The Hartree–Fock weight in silabenzene, from energy moments

Silabenzene, C₅H₆Si, is the planar ring SiH–CH–CH–CH–CH–CH, numbered 1 to 6 in that order. The ring atoms lie on a circle in the yz plane, with z pointing from its centre to Si1 and numbers increasing from +z towards +y, and outside bonds are radial. Its bonds, and their symmetric copies, are Si1–C2 = 1.77, C2–C3 = 1.40, C3–C4 = 1.40, Si–H = 1.48 and C–H = 1.09 Å. Ĥ is the Coulomb Hamiltonian of 6 π electrons (44 more are frozen) in 6 orbitals: π₁² π₂² π₃² of Hartree–Fock (RHF) in cc-pVDZ, and the 3 virtual π combinations closest to the STO-3G space. Its rounded integrals define a finite-basis problem, not the continuum one. Energies are in mEh, with totals counted from E(RHF) = −481.729 Eh. The Fock levels are π₁ −470 (25% on C4), π₂ −344 (28% each on C2 and C6), π₃ −280 (33% on Si1), π₄ 207 (52% on Si1), π₅ 238 (28% each on C3 and C5) and π₆ 434 (25% on C4). Percentages are uncertified weights of orbitals on atoms and, below, of vectors in excitations i → a of the RHF determinant (only the largest are listed).

ψ is the lowest of 95 ¹A₁ states (in C₂v), with energy E₀. Bound w = |⟨Φ|ψ⟩|², for the RHF determinant Φ, from its Lanczos coefficients a_k (diagonal) and b_k, which encode its energy moments, and a sharp floor under the second level. Bounds are rounded outwards. Widths are taken from the printed bounds; other table entries, intermediate steps and diagnostics use unrounded values.

As exceptions, (V/D)², the share of the variance and the share of the slack come from the printed numbers.

The second ¹A₁ level (82% π₃ → π₄), rounded down, is β = 263. A verified Cholesky factorization of Ĥ − β plus a rank-one term proves that only ψ lies below it (this step needs the whole matrix, and is not timed below). So w is Φ's whole weight below 263. These are the heaviest excitations in ψ, each with the norm V and mean energy D of its part of ĤΦ, and the first-order weight (V/D)² (all uncertified):
excitation | coupling V | energy D | (V/D)² | weight in ψ
π₂ π₃ → π₄ π₅ | 85 | 697 | 0.015 | 0.021
π₃² → π₄² | 63 | 558 | 0.013 | 0.015
π₂² → π₅² | 76 | 697 | 0.012 | 0.014
π₁ π₂ → π₅ π₆ | 83 | 1164 | 0.0051 | 0.012
π₁ π₃ → π₄ π₆ | 63 | 1009 | 0.0039 | 0.0090

Their V² make up 65% of the variance, b₁² = 206.27². With a₁ = 0, Cantelli's inequality gives w ≥ 263²/(263² + 206.27²) ≈ 0.619. Next, a₂ = 811.62, so the Ritz values are 405.81 ∓ √(405.81² + 206.27²) = −49.41 and 861.03. As E₀ is below the first, averaging (Ĥ − 861.03)² in Φ gives w ≤ (206.27² + 861.03²)/910.44² ≈ 0.946 (Gauss). For the other side, the pivots of the Lanczos matrix minus β start from d₁ = −263, with d₂ = 811.62 − 263 + 206.27²/263 = 710.4. Closing the chain with a* = β + b₂²/d₂ = 263 + 357.30²/710.4 = 442.7 makes β an eigenvalue, with the levels −67.6, 263 and 1059 (Gauss–Radau) and the lowest eigenvector (1, −0.3279, 0.2296). No spectrum with these moments has less weight below β (Chebyshev–Markov–Stieltjes), so w ≥ 1/(1 + 0.3279² + 0.2296²) ≈ 0.861.

Repeating this for 7 steps (0.4 ms to find a_k and b_k), the lowest levels also enclose E₀ (Lehmann, Ritz). The last column uses the uncertified w = 0.91461:
k | a_k | b_k | d_k | a* | E₀ ≥ | E₀ ≤ | w ≥ | w ≤ | width/(1 − w)
1 | 0 | 206 | −263 | 101 | −161.8 | 0 | 0.619 | 1 | 4.5
2 | 812 | 357 | 710 | 443 | −67.7 | −49.4 | 0.861 | 0.946 | 1.0
3 | 1110 | 566 | 667 | 743 | −60.3 | −56.1 | 0.898 | 0.926 | 0.33
4 | 1586 | 592 | 843 | 678 | −58.50 | −57.65 | 0.9105 | 0.9175 | 0.082
5 | 1457 | 454 | 779 | 528 | −58.10 | −57.97 | 0.9140 | 0.9154 | 0.016
6 | 1219 | 659 | 691 | 891 | −58.055 | −58.021 | 0.91453 | 0.91493 | 0.0047
7 | 1198 | 505 | 307 | 1092 | −58.0499 | −58.0425 | 0.91459 | 0.91470 | 0.0013

At k = 3, 59% of the slack is in the lower bound, whose spectrum puts 0.056 at 263. The true second level has 0.0052, and the heaviest excited levels have 0.0057 at 435 (36% π₁ → π₄), 0.036 at 453 (35% π₃² → π₄²) and 0.0069 at 906 (25% π₁ π₃ → π₄ π₆), uncertified. Lowering β to 102 or 6 would leave w ≥ 0.842 or 0.601. Knowing E₀ = −58.05 would give Eckart's w ≥ 263/321.05 ≈ 0.819, and Gordon's w ≤ 1/(1 + (58.05/206.27)²) ≈ 0.927, and then [0.903, 0.917] at k = 2, [0.9121, 0.9152] at k = 3 and [0.91414, 0.91475] at k = 4.